Anisotropic Rabi model with a Kerr term: lowest level of a sector

A doublet (σz = ±1, σ₊ = σ₋† = |↑⟩⟨↓|) couples to an untruncated oscillator a. In units of a's quantum,
H = a†a + 2.5σz + 0.2a†²a² + 0.8(aσ₊ + a†σ₋) + 0.4(a†σ₊ + aσ₋).
Enclose the lowest energy E among the states that H connects to |0,↓⟩ (no quanta).

Bounds are rounded outwards (lower ones down, upper ones up). Gaps, misses and percentage errors come from the printed numbers.

aσ₊ annihilates |0,↓⟩, and a†σ₊ and a†σ₋ alternately generate |0,↓⟩, |1,↑⟩, |2,↓⟩, |3,↑⟩, |4,↓⟩, …. In this chain d(n) = ⟨n|H|n⟩ and β(n) = ⟨n−1|H|n⟩², counting sites from 0.
|2j,↓⟩: d(2j) = 2j − 2.5 + 0.2(2j)(2j−1) = 0.8j² + 1.6j − 2.5, β(2j) = 0.64(2j).
|2j+1,↑⟩: d(2j+1) = (2j+1) + 2.5 + 0.2(2j+1)(2j) = 0.8j² + 2.4j + 3.5, β(2j+1) = 0.16(2j+1).
Thus d = −2.5, 3.5, −0.1, 6.7, 3.9, 11.5, 9.5, 17.9, … and β = 0, 0.16, 1.28, 0.48, 2.56, 0.8, 3.84, 1.12, ….

For any weight q > 0, a link can lower the energy by at most qψ(n)² + (β/q)ψ(n−1)², by a completed square. So H ≥ diag R, with R(n) = d(n) − q(n) − β(n+1)/q(n+1) and q(0) = 0. The weights q(2j) = 2j and q(2j+1) = 2.5(2j+1) give
R(2j) = 0.8j² + 1.6j − 2.5 − 2j − 0.064 = 0.8j² − 0.4j − 2.564,
R(2j+1) = 0.8j² + 2.4j + 3.5 − 2.5(2j+1) − 0.64 = 0.8j² − 2.6j + 0.36.
So R = −2.564, 0.36, −2.164, −1.44, −0.164, … and E ≥ R(0) = −2.564.

Now keep sites 0 to 3 exact. For the tail, q(2j) = 2j and q(2j+1) = 2j+1 give
R(2j) = 0.8j² + 1.6j − 2.5 − 2j − 0.16 = 0.8j² − 0.4j − 2.66,
R(2j+1) = 0.8j² + 2.4j + 3.5 − (2j+1) − 0.64 = 0.8j² + 0.4j + 1.86.
Beyond site 3, R(n) ≥ R(4) = −0.26 ≥ x = −2.5293, so there the pivots of H − x, eliminated inwards by p(n) = d(n) − x − β(n+1)/p(n+1), are at least q(n). From q(4) = 4, rounding down:
p(3): 9.2293 − 2.56/4 → 8.5893
p(2): 2.4293 − 0.48/8.5893 → 2.3734
p(1): 6.0293 − 1.28/2.3734 → 5.4899
p(0): 0.0293 − 0.16/5.4899 → 0.0001
All are positive, so E ≥ −2.5293. The state ψ = (100, −7, 3) has Σψ² = 10058 and Σdψ² = −25000 + 171.5 − 0.9 = −24829.4, and the links subtract 2(700√0.16 + 21√1.28) ≥ 607.5, so ⟨H⟩ ≤ (−24829.4 − 607.5)/10058 ≤ −2.529.

The coupling lowers the level by S = d(0) − E ≈ 0.0291. Each row is a separate certificate, whose pivots keep more digits than the worked ones.
last site kept | lower (pivots) | upper (chain cut there) | gap/S | time
1 | −2.5297 | −2.5265 | 0.11 | 3 ms
2 | −2.52928 | −2.52907 | 0.0072 | 3 ms
3 | −2.5291450 | −2.5291403 | 1.6e-4 | 4 ms
4 | −2.529143189 | −2.529143113 | 2.6e-6 | 4 ms

The bound −2.564 misses by 120% of S, of which 46% is ⟨R⟩ − R(0) and 54% the dropped squares. Uncertified, ⟨a†a⟩ ≈ 0.00769 and ⟨σz⟩ ≈ −0.989.

Second-order perturbation theory about site 0 gives −2.5 − 0.16/6 ≈ −2.52667, which is too high by 8.5% of S. Fourth order adds (0.16/6²)(0.16/6 − 1.28/2.4) ≈ −0.00225, and the sum, −2.52892, is too high by 0.77% of S. Without the odd links (rotating-wave approximation) the lowest level is the unpaired |0,↓⟩, at −2.5, which is too high by 100% of S.

With the couplings scaled by λ, new round weights, and the miss and S taken from each row's upper bound:
λ | bound from the least R | E | its miss/S
0.25 | −2.50400 | [−2.50168, −2.50167] | 140%
0.5 | −2.51600 | [−2.50682, −2.50681] | 135%
1.5 | −2.6440 | [−2.5743, −2.5742] | 94%
2 | −2.820 | [−2.663, −2.662] | 98%
3 | −3.400 | [−3.220, −3.219] | 25%